Cutting a ring of 11 sites with bonds to first and second neighbours into fragments: lower bounds in the attractive Hubbard model

The 11 sites have one orbital each, and the 22 bonds are 1–2–…–11, 1–3, 1–10, 1–11, 2–4, 2–11, 3–5, 4–6, 5–7, 6–8, 7–9, 8–10 and 9–11. The Hamiltonian is H = −t Σ hᵢⱼ + U Σ nᵢ↑nᵢ↓, where hᵢⱼ = Σσ (c†ᵢσ cⱼσ + h.c.) hops along a bond. Here t = 1 and U = −4, so energies are in units of t.

We bound E₀, the lowest energy of this finite lattice model with 13 electrons, using interacting pieces of at most five sites.

Bounds are rounded outwards (lower ones down, upper ones up). Gaps and percentages come from the printed numbers.

From above, the best determinant found gives −31.815 and a Lanczos vector of spin 1/2 over 152,460 determinants gives E₀ ≤ −33.360, with a hopping energy of −13.4. For a lower bound, put xᵢ = nᵢ − 1 and qᵢ = xᵢ²/2. Since Σxᵢ = 2, the on-site terms equal −4Σqᵢ − 4, and any multiple μ(Σxᵢ − 2) can be subtracted. If H is cut into pieces, E₀ is at least the sum of their lowest eigenvalues, each taken over all electron numbers N and spins S (Anderson's bound).

Start with the bonds. Each term is shared equally among those of the 22 pieces that contain it. Here μ = 3, which leaves a constant of 2. Like pieces share a row.

piece | how many | N, S | energy ≥
−h₁₂ − (q₁ + q₂) − (3/4)(x₁ + x₂) | 22 | 2, 0 | −2.562

So E₀ ≥ 2 − 22×2.562 = −54.364.

The next table tunes the shares, then adds a free-electron piece that spans the whole graph (its minimum is −Σ|one-electron levels|), and then lets overlapping pieces trade terms Sᵢ·Sⱼ, xᵢxⱼ and longer hops that cancel in the sum. Each entry has its own tuned μ.

pieces | how many | sites in each | equal | tuned | free piece | trades | gap/hopping energy | seconds
bonds | 22 | 2 | −54.11 | −54.11 | −40.61 | −40.61 | 54% | 0.2
stars (a site and its neighbours) | 11 | 5 | −38.82 | −37.43 | −37.07 | −36.44 | 23% | 0.7
connected triples | 44 | 3 | −48.23 | −39.85 | −38.89 | −38.78 | 40% | 0.8
triangles | 11 | 3 | −43.29 | −39.88 | −38.91 | −38.91 | 41% | 0.2
connected sets of four | 88 | 4 | −45.27 | −38.46 | −37.95 | −37.46 | 31% | 3.1
fused triangles (joined in pairs where they share a bond) | 11 | 4 | −39.28 | −38.85 | −37.95 | −37.91 | 34% | 0.2

For the stars, the three steps remove 25%, 7% and 12% of the equal shares' gap.

Here is a whole certificate on the stars, with the shares from the column “trades” rounded. Here μ = 0.46, which leaves a constant of −3.08. Copies are images under the symmetries of H. A piece's slack is its mean in the symmetry-averaged trial state less its bound.

piece | copies | N, S | energy ≥ | slack
−0.13(h₁₂ + h₄₅) − 0.3(h₁₃ + h₃₅) − 0.06(h₁₄ + h₂₅) − 0.09h₁₅ − 0.31(h₂₃ + h₃₄) − 0.23h₂₄ − 0.03(q₁ + q₅) − 0.29(q₂ + q₄) − 3.36q₃ − 0.07(x₁ + x₅) − 0.08(x₂ + x₄) − 0.31x₃ − 0.33(S₁·S₂ + S₄·S₅) + 0.36(S₁·S₃ + S₃·S₅) + 0.33(S₂·S₃ + S₃·S₄) − 0.72S₂·S₄ | 11 | 6, 0 | −2.766 | 0.226
−0.12(h₁₂ + h₁,₁₁ + h₂₃ + h₃₄ + h₄₅ + h₅₆ + h₆₇ + h₇₈ + h₈₉ + h₉,₁₀ + h₁₀,₁₁) − 0.17(h₁₃ + h₁,₁₀ + h₂₄ + h₂,₁₁ + h₃₅ + h₄₆ + h₅₇ + h₆₈ + h₇₉ + h₈,₁₀ + h₉,₁₁) + 0.12(h₁₄ + h₁₉ + h₂₅ + h₂,₁₀ + h₃₆ + h₃,₁₁ + h₄₇ + h₅₈ + h₆₉ + h₇,₁₀ + h₈,₁₁) + 0.09(h₁₅ + h₁₈ + h₂₆ + h₂₉ + h₃₇ + h₃,₁₀ + h₄₈ + h₄,₁₁ + h₅₉ + h₆,₁₀ + h₇,₁₁) + 0.15(x₁ + x₂ + x₃ + x₄ + x₅ + x₆ + x₇ + x₈ + x₉ + x₁₀ + x₁₁) | 1 | free | −3.051 | 0.708

So E₀ ≥ −3.08 − 11×2.766 − 3.051 = −36.557. The slacks of all copies add up to 3.194, which is this certificate's gap up to rounding, and 78% of that lies in the piece on {1, 2, 3, 4, 5} and its images. The best entry in the table of all the cuts gives −36.44 ≤ E₀ ≤ −33.360.